Intermediate Hamiltonians for a donor with a Gaussian central cell

In the continuum in three dimensions, H = −½∇² + V(r) in atomic units, with V(r) = −1/r − 8e^(−4r²). Bound the lowest level E with ℓ = 2 and with ℓ = 3, by splitting off a solvable Coulomb Hamiltonian H₀ and projecting the rest on N functions. Errors, in brackets, are relative to the binding energy.

Bounds are rounded outwards (lower ones down, upper ones up), and the Sturmians' κ and Z in the safe direction. Errors come from the printed numbers.

Write H = H₀ + W with W > 0. By Cauchy–Schwarz, W ≥ Σ|i⟩(B⁻¹)ᵢⱼ⟨j| for any N functions, where Bᵢⱼ = ⟨i|1/W|j⟩. Bazley takes H₀'s lowest eigenstates, so the levels are bounded below by those of an N×N matrix, but capped at the first level of H₀ that is left out. Ritz's upper bound uses ⟨i|W|j⟩ in place of B⁻¹. Integrals and eigenvalues are enclosed in interval arithmetic, and errors are measured from the middle of a validated node count's interval. The tables give that matrix's lowest eigenvalue, the cap, and the resulting bounds.

For ℓ = 2, −0.055560779 < E < −0.055560778, and the next level is between −0.03126 and −0.03125. The base potential −2.8/r leaves W = 1.8/r − 8e^(−4r²). H₀'s levels begin −98/225, −0.245 and −0.1568, and its first two reduced radial functions are r³e^(−14r/15) and (1 − 7r/30)r³e^(−7r/10). In the first, ⟨1/W⟩ ≈ 2.084137, whose inverse 0.479815 replaces ⟨W⟩ ≈ 0.557665. For N = 2, with normalized functions, B ≈ [[2.084137, −0.6706916], [−0.6706916, 4.167128]] and B⁻¹ ≈ [[0.506024, 0.0814437], [0.0814437, 0.253082]].
N | matrix's lowest | cap | lower | Ritz | lower, next level
1 | 0.04426 | −0.245 | −0.245 (341%) | 0.123 (321%) | −0.245 (684%)
2 | −0.04794 | −0.1568 | −0.157 (183%) | −0.0435 (22%) | −0.157 (402%)
3 | −0.055352 | −49/450 | −0.1089 (96%) | −0.05512 (0.79%) | −0.1089 (248%)
4 | −0.05556805 | −0.08 | −0.0800 (44%) | −0.0555514 (0.017%) | −0.0800 (156%)
6 | −0.05556838 | −98/2025 | −0.0555684 (0.014%) | −0.0555521 (0.016%) | −0.0484 (55%)
The cap sets the lower bound on E at N = 1, 2, 3 and 4.

The deeper base −3/r, tuned for N = 6, has the levels −0.5, −9/32 and −0.18. In its lowest state, ⟨1/W⟩ ≈ 1.750823, whose inverse 0.571160 replaces ⟨W⟩ ≈ 0.663263. For N = 2, with normalized functions, B ≈ [[1.750823, −0.5632725], [−0.5632725, 3.500467]] and B⁻¹ ≈ [[0.602343, 0.0969251], [0.0969251, 0.301273]].
N | matrix's lowest | cap | lower | Ritz | lower, next level
1 | 0.0712 | −9/32 | −0.282 (408%) | 0.164 (395%) | −0.282 (802%)
2 | −0.04412 | −0.18 | −0.180 (224%) | −0.0382 (31%) | −0.180 (476%)
3 | −0.055042 | −1/8 | −0.1250 (125%) | −0.05462 (1.7%) | −0.1250 (300%)
4 | −0.05556255 | −9/98 | −0.0919 (65%) | −0.055549 (0.021%) | −0.0919 (194%)
6 | −0.05556539 | −1/18 | −0.0555654 (0.0083%) | −0.0555554 (0.0097%) | −0.0556 (78%)
The cap sets the lower bound on E at N = 1, 2, 3 and 4.

Bound Coulomb states are not complete, but the Sturmians Sₙ, which are r³ e^(−κr) times Laguerre polynomials orthonormal in the weight 1/r, are. With a base −Z/r, they make H₀ + ½κ² diagonal, with entries κ(n + 3) − Z for n = 0, 1, …. Projecting W on Sₙ/r then proves E ≥ −½κ² if that diagonal plus B⁻¹ is positive, and no omitted entry is negative. Any Z ≥ 2.8 keeps W positive, and Z is taken about as large as the omitted entries allow. The Ritz column uses its own κ, at which −½κ² is its result, with a safety margin of 0.00002%. For N = 1, κ = 0.7 and Z = 2.8 give the entries −0.7 and 0, and B⁻¹ ≈ 1.79538 lifts the first to 1.1. For N = 2, κ = 0.56 and Z = 2.8 give the entries −1.12, −0.56 and 0. Then B ≈ [[0.5560045, 0.0009646855], [0.0009646855, 0.5576344]], and the sum [[0.678552, −0.00311142], [−0.00311142, 1.23330]] has determinant 0.84.
N | κ | Z | lower | Sturmian Ritz | time
1 | 0.7 | 2.8 | −0.245 (341%) | −0.05556021 (0.0010%) | 0.1 s
2 | 0.56 | 2.8 | −0.157 (183%) | −0.05556021 (0.0010%) | 0.4 s
3 | 0.467 | 2.8 | −0.1091 (96%) | −0.05556021 (0.0010%) | 0.6 s
4 | 0.4 | 2.8 | −0.0800 (44%) | −0.05556024 (0.00097%) | 0.9 s
6 | 0.3333565 | 3 | −0.0555633 (0.0045%) | −0.05556024 (0.00097%) | 1.4 s
From below, six Sturmians beat the best result with six bound states.

For ℓ = 3, −0.0312500028 < E < −0.0312500027, and the next level is between −0.02001 and −0.02000. With the base −2.8/r, H₀'s levels begin −0.245, −0.1568 and −49/450, and its first two reduced radial functions are r⁴e^(−7r/10) and (1 − 7r/50)r⁴e^(−14r/25). In the first, ⟨1/W⟩ ≈ 3.57143, whose inverse 0.280000 replaces ⟨W⟩ ≈ 0.314988. For N = 2, with normalized functions, B ≈ [[3.571433, −1.054794], [−1.054794, 6.250004]] and B⁻¹ ≈ [[0.294688, 0.0497336], [0.0497336, 0.168393]].
N | matrix's lowest | cap | lower | Ritz | lower, next level
1 | 0.03500 | −0.1568 | −0.157 (402%) | 0.070 (324%) | −0.157 (685%)
2 | −0.02262 | −49/450 | −0.1089 (248%) | −0.0190 (39%) | −0.1089 (444%)
3 | −0.030480 | −0.08 | −0.0800 (156%) | −0.0300 (4.0%) | −0.0800 (300%)
4 | −0.0312312 | −49/800 | −0.0613 (96%) | −0.031213 (0.12%) | −0.0613 (206%)
6 | −0.031250147 | −0.0392 | −0.0392 (25%) | −0.03124979 (0.00068%) | −0.0392 (96%)
The cap sets the lower bound on E at N = 1, 2, 3, 4 and 6.

With Sturmians, the entries are κ(n + 4) − Z. For N = 1, κ = 0.56 and Z = 2.8 give the entries −0.56 and 0, and B⁻¹ ≈ 1.79998 lifts the first to 1.2. For N = 2, κ = 0.467 and Z = 2.8 give the entries −0.932, −0.465 and 0.002. Then B ≈ [[0.555557, 4.64520×10⁻⁶], [4.64520×10⁻⁶, 0.555567]], and the sum [[0.867995, −0.0000150501], [−0.0000150501, 1.33496]] has determinant 1.2.
N | κ | Z | lower | Sturmian Ritz | time
1 | 0.56 | 2.8 | −0.157 (402%) | −0.0312499962 (0.000021%) | 0.1 s
2 | 0.467 | 2.8 | −0.1091 (249%) | −0.0312499962 (0.000021%) | 0.3 s
3 | 0.4 | 2.8 | −0.0800 (156%) | −0.0312499962 (0.000021%) | 0.6 s
4 | 0.35 | 2.8 | −0.0613 (96%) | −0.0312499962 (0.000021%) | 0.9 s
6 | 0.28 | 2.8 | −0.0392 (25%) | −0.0312499962 (0.000021%) | 1.4 s
From below, these Sturmians don't beat the best result with six bound states.